Four strictly correlated electrons in a dot of 16 squares

In the continuous plane, the density ρ is constant on unit squares, listed with their lowest corners: A (0,0) 0.05, B (0,1) 0.15, C (1,1) 0.25, D (2,1) 0.3, E (3,1) 0.15, F (1,2) 0.45, G (2,2) 0.5, H (3,2) 0.3, J (0,3) 0.2, K (1,3) 0.4, L (2,3) 0.45, M (3,3) 0.25, P (4,3) 0.1, Q (1,4) 0.2, R (2,4) 0.2, Y (1,5) 0.05. Pairs at distance d repel with w = 1/d. V is the least mean repulsion of any plan, a joint distribution of the 4 positions with density ρ.

Bounds on V are rounded outwards (lower ones down, upper ones up). Gaps come from the printed numbers.

With ∫rρ = (8.75, 11.4) and ∫r²ρ ≈ 59.967, the mean d² of a pair is at most (2/3)(59.967 − 206.523/4) ≈ 5.558, which would need a fixed centre of mass. As w is falling and convex in d², V ≥ 2.545.

A plan on cell centres becomes a continuous one, with the same distances, when all particles slide together across their cells. This one gives V ≤ 3.187:
probability | cells | d² | repulsion, rounded
0.05 | AFHL | 5, 13, 13, 4, 2, 2 | 0.4472 + 0.2774 + 0.2774 + 0.5000 + 0.7071 + 0.7071 = 2.9162
0.15 | BGKM | 5, 5, 13, 2, 2, 4 | 0.4472 + 0.4472 + 0.2774 + 0.7071 + 0.7071 + 0.5000 = 3.0860
0.1 | CGKM | 2, 4, 8, 2, 2, 4 | 0.7071 + 0.5000 + 0.3536 + 0.7071 + 0.7071 + 0.5000 = 3.4749
0.1 | CGKP | 2, 4, 13, 2, 5, 9 | 0.7071 + 0.5000 + 0.2774 + 0.7071 + 0.4472 + 0.3333 = 2.9721
0.05 | CHJL | 5, 5, 5, 10, 2, 4 | 0.4472 + 0.4472 + 0.4472 + 0.3162 + 0.7071 + 0.5000 = 2.8649
0.05 | DFHR | 2, 2, 9, 4, 5, 5 | 0.7071 + 0.7071 + 0.3333 + 0.5000 + 0.4472 + 0.4472 = 3.1419
0.2 | DFLQ | 2, 4, 10, 2, 4, 2 | 0.7071 + 0.5000 + 0.3162 + 0.7071 + 0.5000 + 0.7071 = 3.4375
0.05 | DHJL | 2, 8, 4, 10, 2, 4 | 0.7071 + 0.3536 + 0.5000 + 0.3162 + 0.7071 + 0.5000 = 3.0840
0.05 | EFGR | 5, 2, 10, 1, 5, 4 | 0.4472 + 0.7071 + 0.3162 + 1.0000 + 0.4472 + 0.5000 = 3.4177
0.05 | EGJR | 2, 13, 10, 5, 4, 5 | 0.7071 + 0.2774 + 0.3162 + 0.4472 + 0.5000 + 0.4472 = 2.6951
0.05 | EGKR | 2, 8, 10, 2, 4, 2 | 0.7071 + 0.3536 + 0.3162 + 0.7071 + 0.5000 + 0.7071 = 3.2911
0.05 | FHJL | 4, 2, 2, 10, 2, 4 | 0.5000 + 0.7071 + 0.7071 + 0.3162 + 0.7071 + 0.5000 = 3.4375
0.05 | FHLY | 4, 2, 9, 2, 13, 5 | 0.5000 + 0.7071 + 0.3333 + 0.7071 + 0.2774 + 0.4472 = 2.9721

For a lower bound, take any plan and round each coordinate up or down at random, independently and without bias, to a mesh of spacing h. That adds a variance of h²/6 on average, so if w″ ≤ κ the repulsion rises by at most κh²/6 for each pair and axis, or 2κh² in all. Lowering 1/d to (3c² − d²)/(2c³) for d < c makes κ = 2/c³. Whatever the plan, each cell's weight goes equally to its corners, giving node occupations m. So for any potential u on the nodes, the rounded plan costs at least the mesh bound, Σmu + min(repulsion − Σu), minimized over all their configurations. For h = 1 and c = 2.2, with an optimal u rounded:
y = 0, x = 0, 1: m = 0.0125, 0.0125; u = 0, 0.121
y = 1, x = 0, 1, 2, 3, 4: m = 0.05, 0.1125, 0.1375, 0.1125, 0.0375; u = 0.169, 0.375, 0.518, 0.451, 0.256
y = 2, x = 0, 1, 2, 3, 4: m = 0.0375, 0.2125, 0.375, 0.3125, 0.1125; u = 0.34, 0.664, 0.859, 0.782, 0.474
y = 3, x = 0, 1, 2, 3, 4, 5: m = 0.05, 0.2625, 0.45, 0.375, 0.1625, 0.025; u = 0.403, 0.757, 0.985, 0.87, 0.546, 0.205
y = 4, x = 0, 1, 2, 3, 4, 5: m = 0.05, 0.2, 0.3125, 0.225, 0.0875, 0.025; u = 0.289, 0.617, 0.796, 0.725, 0.397, 0.147
y = 5, x = 1, 2, 3: m = 0.0625, 0.1125, 0.05; u = 0.328, 0.448, 0.39
y = 6, x = 1, 2: m = 0.0125, 0.0125; u = 0.076, 0.129
Rounded down, Σmu is 2.7207 and the minimum is −0.1156, with particles at (2, 2), (3, 2), (1, 4) and (3, 5).

Finer meshes, with upper bounds from sliding plans across cells of side h (the best of which stands for V in gap/V), give
h | nodes | c | mesh bound | 2κh², rounded up | V ≥ | V ≤ | gap/V | time
1 | 29 | 2.2 | 2.605 | 0.376 | 2.229 | 3.187 | 32% | 0.06 s
1/2 | 89 | 1.8 | 2.829 | 0.172 | 2.657 | 2.996 | 11% | 1 s

Averages over the finest plan (uncertified):
one electron in | the others' centre | nearest neighbour
A, around (0.5, 0.5) | (2.3, 3.1) | 2.5
B, around (0.5, 1.5) | (2.6, 3.1) | 2.1
C, around (1.5, 1.5) | (2.3, 3.4) | 1.7
D, around (2.5, 1.5) | (2.2, 3.4) | 1.6
E, around (3.5, 1.5) | (1.8, 3.2) | 1.9
F, around (1.5, 2.5) | (2.5, 3.0) | 1.5
G, around (2.5, 2.5) | (2.1, 2.9) | 1.5
H, around (3.5, 2.5) | (1.7, 3.0) | 1.6
J, around (0.5, 3.5) | (2.7, 2.7) | 1.8
K, around (1.5, 3.5) | (2.4, 2.6) | 1.5
L, around (2.5, 3.5) | (2.1, 2.7) | 1.5
M, around (3.5, 3.5) | (1.7, 2.5) | 1.7
P, around (4.5, 3.5) | (1.9, 2.8) | 2.2
Q, around (1.5, 4.5) | (2.4, 2.4) | 1.8
R, around (2.5, 4.5) | (2.1, 2.3) | 1.8
Y, around (1.5, 5.5) | (2.3, 2.6) | 2.3